A ladder of bounds on the lowest ¹A′, ³A′ and ³A″ levels of Li₂H⁵⁺ (isosceles triangle with apex angle 120°, R = 2 bohr)

Two electrons move in the continuum around fixed nuclei: Li(1) and H are each a distance R from Li(2), at an angle of 120°, where R = 2. In atomic units Ĥ = h₁ + h₂ + 1/r₁₂, with h = −∇²/2 − 3/r_Li(1) − 3/r_Li(2) − 1/r_H. Energies omit the nuclear repulsion, 3/2 + 9/2 + 3/3.464 ≈ 6.866. The point group is Cs, with Li(1) at (1.31, 0, 0), Li(2) at (−0.65, −0.38, 0) and H at (−1.96, 1.13, 0). In each of the sectors ¹A′ (totally symmetric), ³A′ and ³A″ (transforming like z), the levels are E₀ ≤ E₁ ≤ …, with each multiplet counted once. Enclose E₀.

Bounds are rounded outwards (lower ones and ρ down, upper ones up). Percentage gaps come from the printed numbers.

The simplest bound unites the centres. With the hydrogen-like g_A = −∇²/2 − 7/r_A, h = (3/7)g_Li(1) + (3/7)g_Li(2) + (1/7)g_H, so dropping the repulsion and filling each g's shells gives at least −49 for singlets (1s²) and −30.625 for triplets (1s 2s). The states of h below −1.52 are counted by the eigenvalues above 1 of its Birman–Schwinger kernel. Expanding that in 1518 Sturmians, with a bound on the rest, shows that eigenvalue number 19 is at most 0.985, so there are only 18: 13×a′ + 5×a″. Gaussian orbitals |i⟩ approximate those, and 10×a′ + 4×a″ more allow for correlation. Bounds on their residuals prove h ≥ Σ eᵢ|i⟩⟨i| − 1.52(1 − P), where P projects on all 32. These are the main ones used below, with their radius about the centre of charge, their mean inverse distance from each kind of centre (which shows where they sit) and their e:

orbital | √⟨r²⟩ | ⟨1/r_Li(1)⟩ | ⟨1/r_Li(2)⟩ | ⟨1/r_H⟩ | e
1a′ | 0.983 | 0.82 | 2.63 | 0.47 | −6.560
2a′ | 1.35 | 2.69 | 0.88 | 0.32 | −6.285
3a′ | 1.31 | 0.86 | 0.93 | 0.45 | −3.214
4a′ | 1.67 | 0.58 | 0.79 | 0.67 | −3.161
1a″ | 1.6 | 0.64 | 0.75 | 0.39 | −3.048
2a″ | 1.9 | 0.69 | 0.63 | 0.38 | −2.421

¹A′ has 23·24/2 (a′⊗a′) + 9·10/2 (a″⊗a″) = 321 configurations. ³A′ has 23·22/2 (a′⊗a′) + 9·8/2 (a″⊗a″) = 289 configurations. ³A″ has 23·9 (a′⊗a″) = 207 configurations. Without repulsion a configuration has its bare energy, the sum of its e. A state with an electron outside P is only known to lie above −6.560 − 1.52 = −8.080, a ceiling on every bound from these orbitals. Bazley's projection restores part of the repulsion: by Cauchy–Schwarz, 1/r₁₂ is at least the operator that is (Q r₁₂ Q)⁻¹ on a set Q of configurations and 0 elsewhere, so that replacement lowers every level.

Alone in Q, a configuration is lifted by 1/⟨r₁₂⟩, which is less than its true ⟨1/r₁₂⟩, while the others stay at their bare energies. The lowest few are:

sector | configuration | bare | ⟨r₁₂⟩ | bare + 1/⟨r₁₂⟩ | ⟨1/r₁₂⟩
¹A′ | (1a′)² | −6.560 − 6.560 = −13.120 | 1.023 | −12.14 | 1.54
¹A′ | 1a′ 2a′ | −6.560 − 6.285 = −12.845 | 1.422 | −12.14 | 1.16
¹A′ | (2a′)² | −6.285 − 6.285 = −12.570 | 1.050 | −11.62 | 1.57
¹A′ | 1a′ 3a′ | −6.560 − 3.214 = −9.774 | 1.526 | −9.12 | 0.921
³A′ | 1a′ 2a′ | −6.560 − 6.285 = −12.845 | 2.039 | −12.35 | 0.520
³A′ | 1a′ 3a′ | −6.560 − 3.214 = −9.774 | 1.611 | −9.15 | 0.730
³A′ | 1a′ 4a′ | −6.560 − 3.161 = −9.721 | 1.743 | −9.15 | 0.687
³A′ | 2a′ 3a′ | −6.285 − 3.214 = −9.499 | 1.734 | −8.92 | 0.694
³A″ | 1a′ 1a″ | −6.560 − 3.048 = −9.608 | 1.762 | −9.04 | 0.673
³A″ | 2a′ 1a″ | −6.285 − 3.048 = −9.333 | 1.895 | −8.81 | 0.622
³A″ | 1a′ 2a″ | −6.560 − 2.421 = −8.981 | 2.070 | −8.50 | 0.588
³A″ | 2a′ 2a″ | −6.285 − 2.421 = −8.706 | 2.064 | −8.22 | 0.615

With Q made of all configurations of the lowest orbitals (18 s in all), each sector's first two levels are bounded as follows:

orbitals | size of Q in ¹A′ | E₀ ≥ | E₁ ≥ | size of Q in ³A′ | E₀ ≥ | E₁ ≥ | size of Q in ³A″ | E₀ ≥ | E₁ ≥
1 | 1 | −12.845 | −12.570 | 0 | −12.845 | −9.774 | 0 | −9.608 | −9.333
2 | 3 | −12.390 | −11.651 | 1 | −12.355 | −9.774 | 0 | −9.608 | −9.333
3 | 6 | −12.388 | −11.621 | 3 | −12.349 | −9.721 | 0 | −9.608 | −9.333
4 | 10 | −12.384 | −11.620 | 6 | −12.346 | −9.357 | 0 | −9.608 | −9.333
6 | 16 | −12.382 | −11.602 | 10 | −12.345 | −9.187 | 5 | −9.040 | −8.981
9 | 31 | −12.378 | −11.590 | 22 | −12.341 | −9.182 | 14 | −9.030 | −8.801
13 | 61 | −12.377 | −11.583 | 48 | −12.340 | −9.170 | 30 | −9.028 | −8.799
18 | 106 | −12.376 | −11.571 | 88 | −12.339 | −9.167 | 65 | −9.016 | −8.791
25 | 189 | −12.372 | −11.551 | 164 | −12.335 | −9.162 | 136 | −9.007 | −8.780
32 | 321 | −12.365 | −11.445 | 289 | −12.331 | −9.150 | 207 | −8.996 | −8.775

For a normalized ψ of K symmetrized correlated Gaussians, λ = ⟨Ĥ⟩ is an upper bound and r = (Ĥ − λ)ψ is the residual. If λ < ρ ≤ E₁, then (Ĥ − E₀)(Ĥ − ρ) ≥ 0, which gives Temple's E₀ ≥ λ − ‖r‖²/(ρ − λ). Even with half its kinetic energy, h is certified to stay above −12.9. So with T the electrons' kinetic energy and any s > 0, Ĥ + c ≥ (T + s)/2 for c = 25.8 + s/2. Dividing the product by Ĥ + c discounts the residual's short wavelengths, and gives the weighted bound E₀ ≥ λ − μ(ρ + c)/(ρ − λ) for a certified μ ≥ 2⟨r|(T + s)⁻¹|r⟩. Both norms are rounded up far enough to cover the rounding of λ.

¹A′ has ρ = −11.445, s = 5 and c = 28.3:

K | λ | ‖r‖² | μ | Temple's bound | weighted bound | seconds
4 | −12.112 | 40.0 | 0.381 | −72.1 | −21.740 | 0.2
8 | −12.280 | 22.8 | 0.0682 | −39.6 | −13.657 | 0.5
16 | −12.317 | 14.4 | 0.0215 | −28.9 | −12.733 | 1
32 | −12.3264 | 8.34 | 0.00372 | −21.79 | −12.3976 | 2.2
64 | −12.32787 | 3.00 | 0.000356 | −15.73 | −12.33467 | 5.4
128 | −12.328011 | 1.08 | 3.62×10⁻⁵ | −13.56 | −12.328702 | 15
256 | −12.3280233 | 0.434 | 4.41×10⁻⁶ | −12.820 | −12.3281075 | 53

In the last row ρ − λ = 0.8830233, so the weighted bound subtracts 4.41×10⁻⁶·16.855/0.8830233 ≤ 0.0000842.

³A′ has ρ = −9.15, s = 5 and c = 28.3:

K | λ | ‖r‖² | μ | Temple's bound | weighted bound | seconds
4 | −12.102 | 40.3 | 0.374 | −25.8 | −14.529 | 0.2
8 | −12.266 | 22.5 | 0.0607 | −19.49 | −12.640 | 0.4
16 | −12.2928 | 9.58 | 0.00839 | −15.35 | −12.3440 | 0.9
32 | −12.29615 | 5.56 | 0.00135 | −14.07 | −12.30437 | 1.9
64 | −12.296678 | 2.06 | 0.000121 | −12.952 | −12.297415 | 5.3
128 | −12.2967222 | 0.832 | 1.17×10⁻⁵ | −12.562 | −12.2967935 | 16
256 | −12.2967259 | 0.383 | 2.02×10⁻⁶ | −12.419 | −12.2967382 | 55

In the last row ρ − λ = 3.1467259, so the weighted bound subtracts 2.02×10⁻⁶·19.15/3.1467259 ≤ 0.0000123.

³A″ has ρ = −8.775, s = 5 and c = 28.3:

K | λ | ‖r‖² | μ | Temple's bound | weighted bound | seconds
4 | −8.835 | 16.5 | 0.119 | −283.9 | −47.560 | 0.3
8 | −8.908 | 11.4 | 0.0647 | −94.7 | −18.407 | 0.7
16 | −8.956 | 8.71 | 0.0264 | −57.1 | −11.804 | 1.6
32 | −8.969 | 5.10 | 0.00619 | −35.3 | −9.592 | 3.5
64 | −8.972 | 2.56 | 0.00122 | −22.0 | −9.093 | 8.5
128 | −8.9727 | 1.07 | 0.000282 | −14.39 | −9.0006 | 24
256 | −8.97283 | 0.499 | 7.40×10⁻⁵ | −11.50 | −8.98014 | 80

In the last row ρ − λ = 0.19783, so the weighted bound subtracts 7.40×10⁻⁵·19.525/0.19783 ≤ 0.00731.

Here are the lower bounds together. In brackets is each one's gap to the best upper bound, relative to the ionization energy (the ion's ground energy, from a separate trial function, less this level's upper bound: −6.545 + 12.328 = 5.783 for ¹A′, −6.545 + 12.296 = 5.751 for ³A′, −6.545 + 8.972 = 2.427 for ³A″).

method | ¹A′ | ³A′ | ³A″
united centres | −49 (634%) | −30.625 (319%) | −30.625 (892%)
bare | −13.120 (14%) | −12.845 (9.5%) | −9.608 (26%)
Bazley, one configuration | −12.845 (8.9%) | −12.355 (1.0%) | −9.333 (15%)
Bazley, 32 orbitals | −12.365 (0.64%) | −12.331 (0.60%) | −8.996 (0.95%)
Temple | −12.820 (8.5%) | −12.419 (2.1%) | −11.50 (104%)
weighted | −12.3281075 (0.0015%) | −12.2967382 (0.00021%) | −8.98014 (0.30%)
E₀ ∈ | [−12.3281075, −12.3280233] | [−12.2967382, −12.2967259] | [−8.98014, −8.97283]

³A′ − ¹A′ is in [0.0312851, 0.0313816], and the first row whose bound on ³A′ proves that order is "weighted". ³A″ − ¹A′ is in [3.3478833, 3.3552775], and the first row whose bound on ³A″ proves that order is "bare". Adding at least 6.866 for the centres puts ¹A′ above −5.463, at least 3.537 above separated ground-state Li²⁺ + Li²⁺ + H⁺ (−9/2 − 9/2 = −9). Adding at least 6.866 for the centres puts ³A′ above −5.431, at least 3.569 above separated ground-state Li²⁺ + Li²⁺ + H⁺. The lowest triplet is ³A′, as the same methods give ³A″ ≥ −8.98014. The last trial functions have these means, which are not bounds (Σ runs over the electrons, and equivalent centres are averaged):

state | kinetic energy | r₁₂ | 1/r₁₂ | Σ1/r_Li(1) | Σ1/r_Li(2) | Σ1/r_H
¹A′ | 8.753 | 2.02 | 0.542 | 3.446 | 3.498 | 0.793
³A′ | 9.020 | 2.07 | 0.511 | 3.502 | 3.510 | 0.792
³A″ | 5.486 | 2.04 | 0.568 | 1.653 | 3.084 | 0.818